Ground-state bootstrap of a Kerr oscillator with two- and four-photon driving

A bosonic mode a has, with no cut-off on the number of quanta,
  H = 0.25a†³a³ − a†²a² − a†a − 0.5(a†² + a²) + 0.1(a†⁴ + a⁴).
Bound its lowest eigenvalue E₀ on both sides.

Bounds, including derived ones, are rounded outwards (lower ones down, upper ones up). Widths and growth factors come from the printed numbers, and keep two significant digits.

Means are taken in a ground state, averaged over a → −a and complex conjugation, so they are real. The equation of motion is
  [a, H] = 0.75a†²a³ + 0.4a†³ − 2a†a² − a† − a
For y(m, n) = ⟨a†ᵐaⁿ⟩, stationarity is the recursion
  0.75(m − n) y(m + 2, n + 2) − 0.4n y(m + 3, n − 1) + 0.25(m − n)(3m + 3n − 11) y(m + 1, n + 1) + 0.4m y(m − 1, n + 3) − 0.6n(n − 1) y(m + 2, n − 2) + n y(m + 1, n − 1) + 0.25(m − n)(m² + mn + n² − 7m − 7n + 2) y(m, n) − m y(m − 1, n + 1) + 0.6m(m − 1) y(m − 2, n + 2) − 0.4n(n − 2)(n − 1) y(m + 1, n − 3) + 0.5n(n − 1) y(m, n − 2) − 0.5m(m − 1) y(m − 2, n) + 0.4m(m − 2)(m − 1) y(m − 3, n + 1) − 0.1n(n − 3)(n − 2)(n − 1) y(m, n − 4) + 0.1m(m − 3)(m − 2)(m − 1) y(m − 4, n) = 0
Some of its first cases, as ⟨[O, H]⟩ = 0, are
  O = a²: 1.5⟨a†²a⁴⟩ − 1.7⟨a†a³⟩ − 2.8⟨a²⟩ − 2⟨a†a⟩ − 1 = 0
  O = a†a³: 1.5⟨a†³a⁵⟩ − 0.4⟨a⁶⟩ + 1.7⟨a†²a⁴⟩ + ⟨a⁴⟩ − 2.9⟨a†a³⟩ − 3⟨a†²a²⟩ + 2.4⟨a²⟩ − 3⟨a†a⟩ = 0
  O = a⁴: 3⟨a†²a⁶⟩ + ⟨a†a⁵⟩ + 1.6⟨a†³a³⟩ − 10⟨a⁴⟩ − 4⟨a†a³⟩ + 7.2⟨a†²a²⟩ − 6⟨a²⟩ + 9.6⟨a†a⟩ + 2.4 = 0
  O = a†a⁵: 3⟨a†³a⁷⟩ − 0.4⟨a⁸⟩ + 7⟨a†²a⁶⟩ + 2⟨a†⁴a⁴⟩ + ⟨a⁶⟩ − 9⟨a†a⁵⟩ − 5⟨a†²a⁴⟩ + 12⟨a†³a³⟩ − 10⟨a†a³⟩ + 24⟨a†²a²⟩ + 12⟨a†a⟩ = 0
No operator lowers the ground energy, so ⟨O†[H, O]⟩ ≥ 0:
  O = a: −0.75⟨a†³a³⟩ − 0.4⟨a⁴⟩ + 2⟨a†²a²⟩ + ⟨a²⟩ + ⟨a†a⟩ ≥ 0
  O = a†: 0.75⟨a†³a³⟩ + 0.4⟨a⁴⟩ + 0.25⟨a†²a²⟩ − ⟨a²⟩ − 5⟨a†a⟩ − 1 ≥ 0
  O = a†a: −1.6⟨a⁴⟩ + 2⟨a²⟩ ≥ 0
  O = a²: −1.5⟨a†⁴a⁴⟩ − 0.8⟨a†a⁵⟩ + 2.5⟨a†³a³⟩ − 1.2⟨a⁴⟩ + 2⟨a†a³⟩ + 4⟨a†²a²⟩ + ⟨a²⟩ ≥ 0
  O = a†²: 1.5⟨a†⁴a⁴⟩ + 0.8⟨a†a⁵⟩ + 9.5⟨a†³a³⟩ + 2.8⟨a⁴⟩ − 2⟨a†a³⟩ − ⟨a†²a²⟩ − 5⟨a²⟩ − 31⟨a†a⟩ − 8 ≥ 0

For a short certificate, H equals −14.8 + Σ v†Gv, where the positive pivots of G's Gaussian elimination show that it is a sum of squares:
  v = (a†a, 1), G = [0.3424, −1.7135; −1.7135, 8.861], pivots ≈ 0.34, 0.29
    v†Gv = 0.3424a†²a² − 3.0846a†a + 8.861
  v = (a³, a†²a, a, a†), G = [0.0321, 0, −0.06089, 0.1; 0, 0.2179, 0.06089, −1.107; −0.06089, 0.06089, 0.1378, −0.5; 0.1, −1.107, −0.5, 5.939], pivots ≈ 0.032, 0.22, 0.0053, 0.0034
    v†Gv = 0.25a†³a³ + 0.1(a†⁴ + a⁴) − 1.3424a†²a² − 0.5(a†² + a²) + 2.0846a†a + 5.939
So E₀ ≥ −14.8.

By themselves, squares O†O with O above degree 3 add nothing, since their leading terms can't cancel. They count in the rows that impose both ⟨O†O⟩ ≥ 0 and ⟨O†[H, O]⟩ ≥ 0. The table has the least and greatest ⟨H⟩ that the constraints allow, for all O up to a degree, from exactly checked semidefinite duals. The width between them is relative to 3.75, the best upper bound's gain over the best coherent state, whose energy is about −8.114.

constraints | free moments | lower | upper | width | seconds
squares only | 9 | −12.48 | none | — | 0.02
both, degree 3 | 12 | −12.48 | −1.79 | 2.9 | 0.06
both, degree 4 | 15 | −12.10 | −2.94 | 2.4 | 0.08
both, degree 5 | 18 | −12.02 | −11.19 | 0.22 | 0.1
both, degree 6 | 21 | −11.888 | −11.74 | 0.039 | 0.2
both, degree 7 | 24 | −11.8681 | −11.800 | 0.018 | 0.5
both, degree 8 | 27 | −11.86402235 | −11.863930 | 2.5×10⁻⁵ | 0.8
both, degree 9 | 30 | −11.86402235 | −11.86402234 | 2.7×10⁻⁹ | 1

A trial state with 70 oscillator states gives E₀ ≤ −11.86402234. With constraints left out at degree 7, each bound's distance from the opposite end of the best interval, [−11.86402235, −11.86402234], grows by the factor in brackets:

restriction | lower | upper
O above degree 3 only annihilates | −12.15 (×70) | −2.96 (×140)
O above degree 3 has at most one creation operator | −12.12 (×63) | −4.58 (×110)
⟨O†[H, O]⟩ ≥ 0 only to degree 6, stationarity kept | −11.879 (×3.7) | −11.767 (×1.5)
⟨O†O⟩ only to degree 6 | −11.8696 (×1.4) | −11.793 (×1.1)

With ⟨H⟩ at most the trial state's energy, the constraints bound other means, beside uncertified values.

mean of | certified at degree 7 | an optimum with squares only
a†a | [4.664, 4.742] | 4.68
a†²a² | [17.81, 18.47] | 17.49
a†² + a² | [4.097, 4.137] | 3.51

The best coherent state, rounded to a = 1.6 − 1.1i, gives E₀ ≤ −8.050. On the Fock states |1⟩, |3⟩, |5⟩, |7⟩, |9⟩,
  H = [−1, −0.5√6, 0.2√30, 0, 0; −0.5√6, −7.5, −√5, 0.2√210, 0; 0.2√30, −√5, −10, −0.5√42, 1.2√21; 0, 0.2√210, −0.5√42, 3.5, −3√2; 0, 0, 1.2√21, −3√2, 45],
and the vector (−0.05, 0.43, 1, 0.11, −0.09) gives E₀ ≤ −11.847. The ratio ⟨a†²a²⟩/⟨a†a⟩² is in [0.792, 0.850], so the number distribution is narrower than Poisson's.